Choosing operators to bound an observable: 5 electrons in 4 orbitals of OF at 1.95 Å

OF, with its nuclei 1.95 Å apart along z. We keep 5 electrons in 4 localized ROHF/cc-pVTZ orbitals of the doublet, and freeze the other 12. Filled in the mean field: 1 = σ(O–F), 2 = p(F). Half filled: 3 = p(O). Empty: 4 = σ*(O–F).

Let a_p and b_p remove an up and a down electron from orbital p, and E_pq = a_p†a_q + b_p†b_q. Then H = Σ h_pq E_pq + ½ Σ (pq|rs) (E_pq E_rs − δ_qr E_ps) is defined by these rounded integrals, with h_pq = h_qp and (pq|rs) = (qp|rs) = (rs|pq). Any others are set to zero. That can drop small repulsion integrals, apart from their mean field, which we add to h. With that and the rounding, this H is only a model of the active space. Energies are in millihartree.
h11 = −2815, h22 = −2993, h33 = −2191, h44 = −2517, h14 = 369, h23 = 32
(11|11) = 603, (11|22) = 597, (11|33) = 450, (11|44) = 572, (22|22) = 904, (22|33) = 263, (22|44) = 505, (33|33) = 855, (33|44) = 579, (44|44) = 618
(12|12) = 28, (13|13) = 15, (14|14) = 253, (23|23) = 4, (24|24) = 20, (34|34) = 28
(11|14) = −84, (11|23) = −10, (22|14) = −258, (22|23) = −39, (33|14) = 218, (33|23) = 26, (44|14) = 29
(12|24) = −23, (12|34) = 4, (13|24) = 2, (13|34) = 20, (14|23) = 26

E₀ is the lowest energy of this finite-basis H for 5 electrons with total spin 1/2. ⟨H⟩ is linear in the moments γ_pq = ⟨E_pq⟩ and Γ(pq|rs) = ⟨E_pq E_rs⟩ − δ_qr γ_ps, the spin-free one- and two-electron reduced density matrices (RDMs). As H is real, we can take the state to be real, with γ_pq = γ_qp and Γ(pq|rs) = Γ(rs|pq) = Γ(qp|sr). Minimizing ⟨H⟩ over all values of the moments that meet a chosen set of necessary conditions is a semidefinite program, and gives a lower bound (the variational 2-RDM method, or bootstrap).

Our operators are the excitations E_pq, the triplet excitations M_pq = √6 b_p†a_q, the singlet pairs S_pq = b_q a_p + b_p a_q, the triplet pairs T_pq = √6 a_q a_p, the hole pairs S† and T†, and c_p = √2 a_p and c†. The square roots only clear fractions. Averaging a state over all directions of its spin leaves γ and Γ unchanged, so we always do so, for trial states too. Then γ and Γ determine the averages of our operators' products. Normal ordering gives
⟨M_pq†M_rs⟩ = 3δ_pr γ_qs − Γ(qp|rs) − 2Γ(qs|rp)
⟨S_pq†S_rs⟩ = Γ(pr|qs) + Γ(ps|qr)
⟨T_pq†T_rs⟩ = Γ(pr|qs) − Γ(ps|qr)
For holes, add 2δ_pq w_rs + 2δ_rs w_pq − δ_ps w_rq − δ_rq w_ps to each Γ(pq|rs), where w = δ − γ.

The N-representability conditions that we impose are:
- Sum rules, two for the number of electrons and one for the total spin: Σ γ_pp = 5, Σ_r Γ(pq|rr) = 4γ_pq and Σ Γ(pq|qp) = −4.
- Box bounds: 0 ≤ γ_pp ≤ 2, 0 ≤ Γ(pp|qq) ≤ 4, and any other γ is within ±1 and Γ within ±2.
- ⟨A†A⟩ ≥ 0 for each single operator A above.
- The square O†O has ⟨O†O⟩ ≥ 0 for every real combination O of the operators in a chosen basis, so that their moment matrix ⟨A†B⟩ is positive semidefinite. It has a block for each type of operator, and the constant 1 counts as type E. Complete blocks give the P (S, T), Q (S†, T†) and G (E, M) conditions.

This H is small enough to diagonalize, so we do that first. To make a trial state, we take the main kets of the exact lowest state, and optimize and round their amplitudes. This trial state, which we don't normalize, gives an upper bound. In its kets, pq creates the singlet pair a_p†b_q† + a_q†b_p†, pp creates a_p†b_p†, and a lone p creates a_p†.
ψ = 20|11 22 3⟩ − 9|22 44 3⟩ − 4|13 22 4⟩
Its energy is U ≈ −8681.561, and its correlation energy, counted from its first ket, is 121. The orbitals hold 1.62, 2.00, 1.00 and 0.38 electrons. By the gap we mean U minus the lower bound, and by a gain or loss a rise or fall of the lower bound. We also solve with complete blocks beforehand, and use that bound and E₀ to judge our progress and decide when to stop.

We want to bound X = γ33 in the lowest state with this number and spin. It is the number of electrons in orbital 3, and is 1.000 in ψ. That lowest state has ⟨H⟩ ≤ U, so we add that to the conditions, and find the least and the greatest X that they allow. We start from an empty basis, add 19 operators by a greedy search for the energy's bound, and drop 1 that adds little to it. That gives this basis:
Block E: all but E11 and E31
Block M: M13, M31, M43

We first find the interval that complete blocks allow, so that we can stop if ours gets nearly as narrow. At each step we look for single operators or groups of up to three that would rule out the solution at either end, and shortlist them by cheap estimates that use ψ. We try each candidate by solving for both ends again, and keep the one that narrows the interval most per operator. Those that we show or work through are picked afterwards: the winner, the best for each end and for the energy, and a sample that favours the better ones. We give each with the lowest eigenvalue that its block would have at each end's solution, and with what it would gain for the energy's own lower bound. The ends are rounded outwards, and their rises and falls follow from the rounded ends. Choices are made before rounding, and ties or very near ties are broken arbitrarily. Gains, losses and computed bounds follow from the rounded gaps, so a very small gain or loss shows as zero. Moments, matrix entries, weights and other diagnostics are each rounded from unrounded values, so they can disagree in the last digits, or show as zero when small. Numbers are computed in floating point unless they are called proved. Proved bounds are also rounded outwards, and the proof rounds U up. By the minimizer we mean the optimal moments, taken near their analytic centre if they aren't unique.

Step 1. Now 0.484 ≤ X ≤ 1.609, and the gap is 62.6. We try 14 candidates, and show 10.
The solution with the greatest X has Γ(14|33) = −0.84 (0.09 in ψ; coefficient 436 in ⟨H⟩, counting every term with this moment) and γ33 = 1.61 (1.00 in ψ). For A = S13† and B = S34†,
⟨A†A⟩ = 2 − γ11 − γ33 + Γ(11|33) + Γ(13|31) = 0.03
⟨A†B⟩ = −γ14 + Γ(13|34) + Γ(14|33) = −0.97, ⟨B†B⟩ = 2 − γ33 − γ44 + Γ(33|44) + Γ(34|43) = 0.05
So O = A + B has ⟨O†O⟩ = −1.9, against 0.33 in ψ.
add | eigenvalue at the least X | at the greatest | rise of the least X | fall of the greatest | gain for the energy
E31 | −0.13 | −1.0 | 0.032 | 0.134 | 8.7
M12 | −0.00033 | −0.32 | 0.000 | 0.020 | 0.4
M14, M23, M41 | −1.1 | −0.70 | 0.071 | 0.048 | 17.3
M21 | −0.072 | −0.00039 | 0.002 | 0.000 | 0.1
M24 | −0.41 | −0.24 | 0.007 | 0.002 | 1.3
S13, S34 | −0.022 | −1.0 | 0.000 | 0.048 | 0.9
S11†, S22†, S44† | −1.7 | −1.0 | 0.118 | 0.035 | 18.5
S11†, S33†, S44† | −1.2 | −0.42 | 0.129 | 0.018 | 18.9
S11†, S44† | −1.0 | −0.32 | 0.098 | 0.013 | 16.1
S13†, S34† | 0.083 | −0.94 | 0.000 | 0.063 | 0.3
We keep E31, which moves an electron from σ(O–F) to p(O).

Step 2. Now 0.516 ≤ X ≤ 1.475, and the gap is 53.9. We try 11 candidates, and show 8.
The solution with the least X has Γ(22|44) = 1.61 (0.76 in ψ) and γ33 = 0.52 (1.00 in ψ). For A = M24, B = M13 and C = M31,
⟨A†A⟩ = 3γ44 − 2Γ(22|44) − Γ(24|42) = 0.06
⟨A†B⟩ = −2Γ(12|43) − Γ(13|42) = −0.27, ⟨B†B⟩ = 3γ33 − 2Γ(11|33) − Γ(13|31) = 0.33
⟨A†C⟩ = −Γ(13|24) − 2Γ(14|23) = 0.81, ⟨B†C⟩ = −3Γ(13|13) = 1.14, ⟨C†C⟩ = 3γ11 − 2Γ(11|33) − Γ(13|31) = 4.03
So O = A + 0.9B − 0.4C has ⟨O†O⟩ = −1.0, against 0.76 in ψ.
add | at the least | at the greatest | rise | fall | energy
M12 | −0.0053 | −0.24 | 0.000 | 0.003 | 0.0
M21 | −0.00020 | 0.25 | 0.000 | 0.000 | 0.0
M24 | −0.50 | −0.068 | 0.011 | 0.001 | 0.8
M42 | −0.23 | 0.26 | 0.003 | 0.000 | 0.0
S11, S33, S44 | −0.90 | −1.0 | 0.050 | 0.060 | 12.7
S11†, S22†, S44† | −1.5 | −1.0 | 0.137 | 0.075 | 20.9
S11†, S33†, S44† | −1.2 | −1.0 | 0.131 | 0.112 | 19.7
S11†, S44† | −1.0 | −0.57 | 0.115 | 0.057 | 18.3
We keep S11† and S44†.

Step 3. Now 0.631 ≤ X ≤ 1.418, and the gap is 35.6. We try 17 candidates, and show 7.
The solution with the greatest X has Γ(34|34) = −0.55 (0.00 in ψ; coefficient 28 in ⟨H⟩) and Γ(23|44) = 0.24 (0.00 in ψ; coefficient 0 in ⟨H⟩). For A = M34, B = M24 and C = M43,
⟨A†A⟩ = 3γ44 − 2Γ(33|44) − Γ(34|43) = 0.29
⟨A†B⟩ = −2Γ(23|44) − Γ(24|43) = −0.54, ⟨B†B⟩ = 3γ44 − 2Γ(22|44) − Γ(24|42) = 0.04
⟨A†C⟩ = −3Γ(34|34) = 1.65, ⟨B†C⟩ = −3Γ(24|34) = 0.25, ⟨C†C⟩ = 3γ33 − 2Γ(33|44) − Γ(34|43) = 3.41
So O = A + 0.7B − 0.4C has ⟨O†O⟩ = −1.4, against 1.0 in ψ.
add | at the least | at the greatest | rise | fall | energy
M21, M24, M34 | −0.78 | −1.2 | 0.018 | 0.054 | 1.5
M24, M34 | −0.78 | −0.86 | 0.017 | 0.032 | 0.9
M24, M42 | −1.6 | −0.26 | 0.027 | 0.005 | 1.4
M34 | −0.0073 | −0.45 | 0.000 | 0.008 | 0.1
S11, S33, S44 | −0.56 | −0.77 | 0.018 | 0.041 | 2.4
S22† | −1.1 | −0.66 | 0.022 | 0.018 | 2.6
S33† | −0.45 | −0.71 | 0.016 | 0.055 | 1.4
We keep S33†, which puts a singlet pair into p(O).

Step 4. Now 0.647 ≤ X ≤ 1.363, and the gap is 34.2. We try 13 candidates, and show 5.
The solution with the greatest X has γ14 = −0.34 (0.09 in ψ; coefficient 738 in ⟨H⟩). For A = S11†, B = S14† and C = S44†,
⟨A†A⟩ = 4 − 4γ11 + 2Γ(11|11) = 0.38
⟨A†B⟩ = −2γ14 + 2Γ(11|14) = 0.06, ⟨B†B⟩ = 2 − γ11 − γ44 + Γ(11|44) + Γ(14|41) = 0.54
⟨A†C⟩ = 2Γ(14|14) = −0.97, ⟨B†C⟩ = −2γ14 + 2Γ(14|44) = 0.65, ⟨C†C⟩ = 4 − 4γ44 + 2Γ(44|44) = 2.52
So O = A − 0.6B + 0.5C has ⟨O†O⟩ = −0.23, against 0.038 in ψ.
add | at the least | at the greatest | rise | fall | energy
M12 | 0.15 | −0.13 | 0.000 | 0.001 | 0.0
M21, M24, M34 | −0.45 | −0.91 | 0.010 | 0.029 | 1.2
S11, S22, S44 | −0.48 | −0.41 | 0.007 | 0.017 | 1.2
S14† | −0.10 | −0.17 | 0.015 | 0.036 | 2.3
S22† | −1.1 | −0.64 | 0.030 | 0.013 | 3.5
We keep S14†, which puts a singlet pair into σ(O–F) and σ*(O–F).

Step 5. Now 0.662 ≤ X ≤ 1.327, and the gap is 31.9. We try 13 candidates, and show 8.
The solution with the least X has Γ(24|24) = −0.47 (0.00 in ψ; coefficient 20 in ⟨H⟩), Γ(22|22) = 1.54 (2.00 in ψ), γ44 = 0.81 (0.38 in ψ), γ11 = 1.76, γ22 = 1.77, Γ(11|11) = 1.76, Γ(12|12) = −0.18, Γ(14|14) = −0.29 and Γ(44|44) = 0.04. For O = S22† + 0.7 S44† + 0.6 S11†,
⟨O†O⟩ = [4 − 4γ22 + 2Γ(22|22)] + 0.49[4 − 4γ44 + 2Γ(44|44)] + 0.36[4 − 4γ11 + 2Γ(11|11)] + 2.8Γ(24|24) + 2.4Γ(12|12) + 1.68Γ(14|14) = 0.00 + 0.41 + 0.17 − 1.32 − 0.43 − 0.49 = −1.66, against 0.58 in ψ.
add | at the least | at the greatest | rise | fall | energy
M12 | 0.015 | −0.20 | 0.000 | 0.003 | 0.0
M21, M24 | −0.43 | −0.57 | 0.007 | 0.020 | 0.5
M21, M24, M34 | −0.50 | −1.1 | 0.012 | 0.034 | 0.9
M23, M41 | −0.32 | 0.27 | 0.008 | 0.000 | 0.2
M24, M34 | −0.48 | −0.66 | 0.008 | 0.017 | 0.5
M42 | −0.10 | 0.12 | 0.000 | 0.000 | 0.0
S12†, S13†, S24† | −0.26 | −0.63 | 0.006 | 0.047 | 1.7
S22† | −1.1 | −0.63 | 0.034 | 0.013 | 3.9
We keep S22†, which puts a singlet pair into p(F).

Step 6. Now 0.696 ≤ X ≤ 1.314, and the gap is 28.04. We try 11 candidates, and show 7.
The solution with the greatest X has Γ(14|23) = −0.32 (0.00 in ψ; coefficient 52 in ⟨H⟩), Γ(11|33) = 2.25 (1.62 in ψ), γ11 = 1.69, γ44 = 0.43, Γ(13|24) = −0.19, Γ(13|31) = −1.23, Γ(22|44) = 0.75 and Γ(24|42) = −0.24. For O = M24 − 0.4 M31,
⟨O†O⟩ = [3γ44 − 2Γ(22|44) − Γ(24|42)] + 0.16[3γ11 − 2Γ(11|33) − Γ(13|31)] + 0.8[Γ(13|24) + 2Γ(14|23)] = 0.03 + 0.29 − 0.66 = −0.34, against 0.37 in ψ.
add | at the least | at the greatest | rise | fall | energy
M12 | −0.27 | −0.39 | 0.002 | 0.008 | 0.73
M14, M23, M41 | −0.64 | −0.40 | 0.012 | 0.014 | 1.00
M21, M24 | −0.18 | −0.68 | 0.002 | 0.032 | 0.52
M21, M24, M34 | −0.36 | −1.2 | 0.009 | 0.045 | 0.97
M24 | −0.010 | −0.31 | 0.000 | 0.008 | 0.00
S12†, S13†, S24† | −0.54 | −0.78 | 0.116 | 0.162 | 14.38
S12†, S24† | −0.35 | −0.41 | 0.112 | 0.150 | 13.57
We keep S12† and S24†.

Step 7. Now 0.808 ≤ X ≤ 1.164, and the gap is 14.47. We try 11 candidates, and show 8.
The solution with the greatest X has γ14 = −0.16 (0.09 in ψ; coefficient 738 in ⟨H⟩) and Γ(11|22) = 2.92 (3.24 in ψ). For A = T12† and B = T24†,
⟨A†A⟩ = 6 − 3γ11 − 3γ22 + Γ(11|22) − Γ(12|21) = 0
⟨A†B⟩ = 3γ14 + Γ(12|24) − Γ(14|22) = −0.27, ⟨B†B⟩ = 6 − 3γ22 − 3γ44 + Γ(22|44) − Γ(24|42) = 0.59
So O = A + 0.4B has ⟨O†O⟩ = −0.12, against 0 in ψ.
add | at the least | at the greatest | rise | fall | energy
M21 | −0.48 | −0.016 | 0.010 | 0.000 | 0.20
M24 | −0.30 | −0.15 | 0.004 | 0.002 | 0.33
S11, S14, S44 | −0.034 | −0.27 | 0.001 | 0.004 | 0.36
S13† | −0.13 | −0.19 | 0.004 | 0.012 | 0.81
S23† | −0.43 | −0.37 | 0.023 | 0.013 | 1.34
T12†, T13†, T24† | −0.30 | −0.25 | 0.055 | 0.042 | 2.49
T12†, T24† | −0.083 | −0.11 | 0.045 | 0.039 | 2.32
T13†, T24† | −0.19 | 0.18 | 0.010 | 0.000 | 0.00
We keep T12† and T24†.

Step 8. Now 0.853 ≤ X ≤ 1.125, and the gap is 12.15. We try 12 candidates, and show 7.
The solution with the least X has γ44 = 0.57 (0.38 in ψ) and Γ(14|32) = 0.24 (0.00 in ψ; coefficient 52 in ⟨H⟩). For A = T13† and B = T24†,
⟨A†A⟩ = 6 − 3γ11 − 3γ33 + Γ(11|33) − Γ(13|31) = 0.16
⟨A†B⟩ = Γ(12|34) − Γ(14|32) = −0.26, ⟨B†B⟩ = 6 − 3γ22 − 3γ44 + Γ(22|44) − Γ(24|42) = 0.14
So O = A + B has ⟨O†O⟩ = −0.22, against 0.47 in ψ.
add | at the least | at the greatest | rise | fall | energy
M11, M23 | −0.38 | −0.17 | 0.011 | 0.002 | 0.74
S13† | −0.18 | −0.24 | 0.009 | 0.017 | 0.95
S23† | −0.35 | −0.22 | 0.020 | 0.011 | 1.34
S34† | −0.29 | −0.076 | 0.018 | 0.003 | 1.14
T13† | −0.14 | −0.044 | 0.010 | 0.003 | 0.17
T13†, T34† | −0.25 | −0.090 | 0.026 | 0.005 | 0.84
T34† | −0.071 | −0.010 | 0.010 | 0.001 | 0.32
We keep S23†, which puts a singlet pair into p(F) and p(O).

Step 9. Now 0.873 ≤ X ≤ 1.114, and the gap is 10.81. We try 12 candidates, and show 6.
The solution with the greatest X has Γ(11|23) = 0.47 (0.00 in ψ; coefficient −20 in ⟨H⟩), γ11 = 1.65, γ33 = 1.11, Γ(11|11) = 1.63, Γ(12|31) = −0.09, Γ(22|33) = 2.06 and Γ(23|32) = −0.94. For O = M11 + 0.8 M23,
⟨O†O⟩ = [3γ11 − 3Γ(11|11)] + 0.64[3γ33 − 2Γ(22|33) − Γ(23|32)] − 1.6[Γ(11|23) + 2Γ(12|31)] = 0.06 + 0.10 − 0.46 = −0.30, against 0.19 in ψ.
add | at the least | at the greatest | rise | fall | energy
M11, M23 | −0.24 | −0.18 | 0.003 | 0.002 | 0.35
M14, M23, M41 | −0.52 | −0.36 | 0.015 | 0.015 | 1.03
S13, S34 | −0.12 | 0.0058 | 0.005 | 0.000 | 0.00
S13† | −0.11 | −0.25 | 0.007 | 0.019 | 0.57
S34† | −0.31 | −0.20 | 0.012 | 0.012 | 0.71
T13†, T34† | −0.23 | −0.10 | 0.016 | 0.005 | 0.75
We keep S13†, which puts a singlet pair into σ(O–F) and p(O).

Step 10. Now 0.880 ≤ X ≤ 1.095, and the gap is 10.24. We try 12 candidates, and show 6.
The solution with the greatest X has Γ(14|23) = −0.31 (0.00 in ψ; coefficient 52 in ⟨H⟩) and Γ(13|24) = −0.19 (0.00 in ψ; coefficient 4 in ⟨H⟩). For A = S12† and B = S34†,
⟨A†A⟩ = 2 − γ11 − γ22 + Γ(11|22) + Γ(12|21) = 0.04
⟨A†B⟩ = Γ(13|24) + Γ(14|23) = −0.50, ⟨B†B⟩ = 2 − γ33 − γ44 + Γ(33|44) + Γ(34|43) = 0.68
So O = A + 0.5B has ⟨O†O⟩ = −0.29, against 0.20 in ψ.
add | at the least | at the greatest | rise | fall | energy
M11, M23, M44 | −0.17 | −0.27 | 0.010 | 0.009 | 0.38
M24 | −0.21 | −0.24 | 0.011 | 0.004 | 0.74
M24, M34 | −0.27 | −0.39 | 0.013 | 0.009 | 0.76
S12, S13, S34 | −0.19 | −0.094 | 0.005 | 0.003 | 0.04
S34† | −0.36 | −0.29 | 0.012 | 0.017 | 0.88
T13†, T34† | −0.20 | −0.15 | 0.020 | 0.011 | 0.96
We keep S34†, which puts a singlet pair into p(O) and σ*(O–F).

Step 11. Now 0.892 ≤ X ≤ 1.078, and the gap is 9.36. We try 11 candidates, and show 9.
The solution with the greatest X has Γ(44|44) = 0.38 (0.32 in ψ) and Γ(24|43) = −0.05 (0.00 in ψ; coefficient 0 in ⟨H⟩). For A = M44, B = M23 and C = M14,
⟨A†A⟩ = 3γ44 − 3Γ(44|44) = 0
⟨A†B⟩ = −Γ(23|44) − 2Γ(24|43) = 0.10, ⟨B†B⟩ = 3γ33 − 2Γ(22|33) − Γ(23|32) = 0.26
⟨A†C⟩ = −3Γ(14|44) = 0.16, ⟨B†C⟩ = −2Γ(12|34) − Γ(14|32) = −0.12, ⟨C†C⟩ = 3γ44 − 2Γ(11|44) − Γ(14|41) = 1.00
So O = A − 0.4B − 0.2C has ⟨O†O⟩ = −0.082, against 0.14 in ψ.
add | at the least | at the greatest | rise | fall | energy
M11, M23 | −0.10 | 0.070 | 0.005 | 0.000 | 0.08
M14, M23, M44 | −0.0067 | −0.072 | 0.000 | 0.002 | 0.25
M14, M41, M44 | 0.080 | −0.044 | 0.000 | 0.002 | 0.00
M21 | −0.12 | 0.039 | 0.007 | 0.000 | 0.07
M23, M44 | 0.011 | −0.036 | 0.000 | 0.001 | 0.10
M24 | −0.11 | −0.044 | 0.005 | 0.002 | 0.14
T13† | −0.084 | −0.043 | 0.006 | 0.002 | 0.17
T13†, T34† | −0.16 | −0.049 | 0.014 | 0.004 | 0.63
T34† | −0.086 | −0.035 | 0.004 | 0.004 | 0.34
We keep T13† and T34†.

Step 12. Now 0.906 ≤ X ≤ 1.074, and the gap is 8.73. We try 8 candidates, and show 7.
The solution with the least X has γ44 = 0.47 (0.38 in ψ) and Γ(22|33) = 1.75 (2.00 in ψ). For A = T14† and B = T23†,
⟨A†A⟩ = 6 − 3γ11 − 3γ44 + Γ(11|44) − Γ(14|41) = 0
⟨A†B⟩ = Γ(12|43) − Γ(13|42) = −0.12, ⟨B†B⟩ = 6 − 3γ22 − 3γ33 + Γ(22|33) − Γ(23|32) = 0
So O = A + B has ⟨O†O⟩ = −0.24, against 0.094 in ψ.
add | at the least | at the greatest | rise | fall | energy
M11, M14, M23 | −0.14 | 0.069 | 0.003 | 0.000 | 0.20
M11, M23, M33 | −0.10 | 0.086 | 0.004 | 0.000 | 0.06
M14, M23, M44 | 0.054 | −0.080 | 0.000 | 0.002 | 0.00
M22, M23, M44 | 0.077 | −0.051 | 0.000 | 0.001 | 0.00
M23, M44 | 0.077 | −0.041 | 0.000 | 0.001 | 0.00
S14, S33 | −0.037 | 0.068 | 0.002 | 0.000 | 0.02
T14†, T23† | −0.12 | −0.043 | 0.003 | 0.000 | 0.07
We keep T14† and T23†.

We have added 17 operators. We stop here, because our limited search finds no candidate that gains much per operator, though a wider one might. A greedy search for the energy's bound, in which we allow larger groups, would have added E31, S33, S44, S11†, S12†, S13†, S14†, S22†, S23†, S24†, S33†, S34†, S44†, T12†, T13†, T24† and T34† instead.
basis | least X | greatest X | energy's gap
chosen for X | 0.909 | 1.074 | 8.66
chosen for the energy | 0.906 | 1.074 | 8.51
complete | 0.930 | 1.061 | 6.57

For a proof, we bound H + fX from below with our basis, where 1/|f| is about the multiplier of the energy condition at each end. The certificates, rounded to rational numbers and verified in exact arithmetic, prove that in every state with this number and spin:
⟨H⟩ + 110X ≥ −8581.70, so ⟨H⟩ ≤ −8681.56 gives X ≥ 0.907.
⟨H⟩ − 140X ≥ −8832.05, so ⟨H⟩ ≤ −8681.56 gives X ≤ 1.075.
So we have proved 0.907 ≤ X ≤ 1.075 in the lowest state of this H with this number and spin. The exact state from our earlier diagonalization has X ≈ 1.004.